Two bosons in a one-dimensional trap with a point barrier

Two identical bosons A of mass 1 move on a continuous line, each in a harmonic trap with ħ = ω = 1, at whose centre sits a fixed point barrier B. Pairs repel by gδ(x − x′), with g(AA) = 3 and g(AB) = 1. E is the third level of even parity.

Bounds are rounded outwards (lower ones down, upper ones up). Gaps come from the printed numbers.

In mass-scaled coordinates this is a plane oscillator, where a pair of reduced mass μ makes a δ line of strength γ = g√μ: 3√(1/2) = 2.1213 for AA and 1√1 = 1.0000 for AB. Each ordering fills a wedge of angle φ, with cos²φ = (1/2) × 1/1² = 1/2 (45.00°) for AAB and φ = 90° for ABA. Free levels are 1, 3, 3, 5, 5, 5, 7, 7, …, and hard cores on all three pairs give 3 + 180°/90.00° in ABA, so 3 ≤ E ≤ 5.

In the free states with (2, 0) and (0, 2) quanta along and across AA, √π V = 2.1213 × [[1, 0], [0, 1/2]] + 2 × 1.0000 × [[3/8, 3/8], [3/8, 3/8]] ≈ [[2.871, 0.750], [0.750, 1.811]], with eigenvalues 1.423 and 3.259, so first order estimates 3 + 3.259/√π = 4.839.

Weinstein weakens each line by letting it act on only n Hermite modes. With G their free resolvent, each negative eigenvalue of 1/γ + G(ε) is a level lifted above ε. Take ε = 3.78 and the mode exp(−x²/2), which leaves 3.28 for the motion across. On one line G = Γ(−1.39)/2Γ(−0.89) = −0.139791. Between lines √π G = Σⱼ C(2j, j) 4⁻ʲ cos²ʲφ/(2j + 1 − ε):
AA and AB: −1/2.78 − (1/4)/0.78 + (3/32)/1.22 + (5/128)/3.22 + (35/2048)/5.22 + …, so the whole series gives G = −0.330775
AB and the other AB: −1/2.78, so G = −0.202946.
On AA and the normalized sum of the AB modes (whose coupling to AA gains √2), 1/γ + G = [[0.471405 − 0.139791, −0.467786], [−0.467786, 1.000000 − 0.139791 − 0.202946]], with eigenvalues −0.00088 and 0.990. Of three free levels under 3.78, two can stay, so E ≥ 3.78. At 3.83, [[0.366, −0.445], [−0.445, 0.695]] lifts zero of three, too few.

Rayleigh–Ritz with polynomials in each wedge's polar coordinates gives upper bounds. Gaps are relative to the shift from 3, about 1.08.
n | trial functions | lower | upper | gap | time
1 | hard cores | 3.78 | 5.00 | 113% | 40 ms
2 | 15 | 3.95 | 4.22 | 25% | 40 ms
4 | 45 | 4.0736 | 4.0836 | 0.93% | 50 ms
8 | 91 | 4.0813 | 4.0835 | 0.20% | 80 ms
16 | 191 | 4.08286 | 4.08348 | 0.057% | 0.21 s
32 | 305 | 4.08327 | 4.08348 | 0.019% | 0.55 s
So 4.08327 ≤ E ≤ 4.08348. Eight modes give 3.646 without AA (whose trial ⟨V⟩ is 0.195) and 3.599 without AB (whose trial ⟨V⟩ is 0.379).

The same methods enclose the other low levels of this symmetry.
level | free | bounds (lower at n = 8) | all cores hard
lowest | 1 | [2.18568, 2.18661] | 1 + 180°/90.00° ≈ 3.000 in ABA
second | 3 | [3.62626, 3.62648] | 1 + 180°/45.00° ≈ 5.000 in AAB
fourth | 5 | [5.54332, 5.54381] | 3 + 180°/45.00° ≈ 7.000 in AAB
fifth | 5 | [5.912574, 5.912608] | 5 + 180°/90.00° ≈ 7.000 in ABA
sixth | 5 | [6.0045, 6.0082] | 1 + 540°/90.00° ≈ 7.000 in ABA

Scaling all couplings:
g(AA), g(AB) | lower at n = 16 | upper
0.3, 0.1 | 3.1737895 | 3.1737935
1.5, 0.5 | 3.69675 | 3.69697
6, 2 | 4.44564 | 4.44654
30, 10 | 4.87014 | 4.87077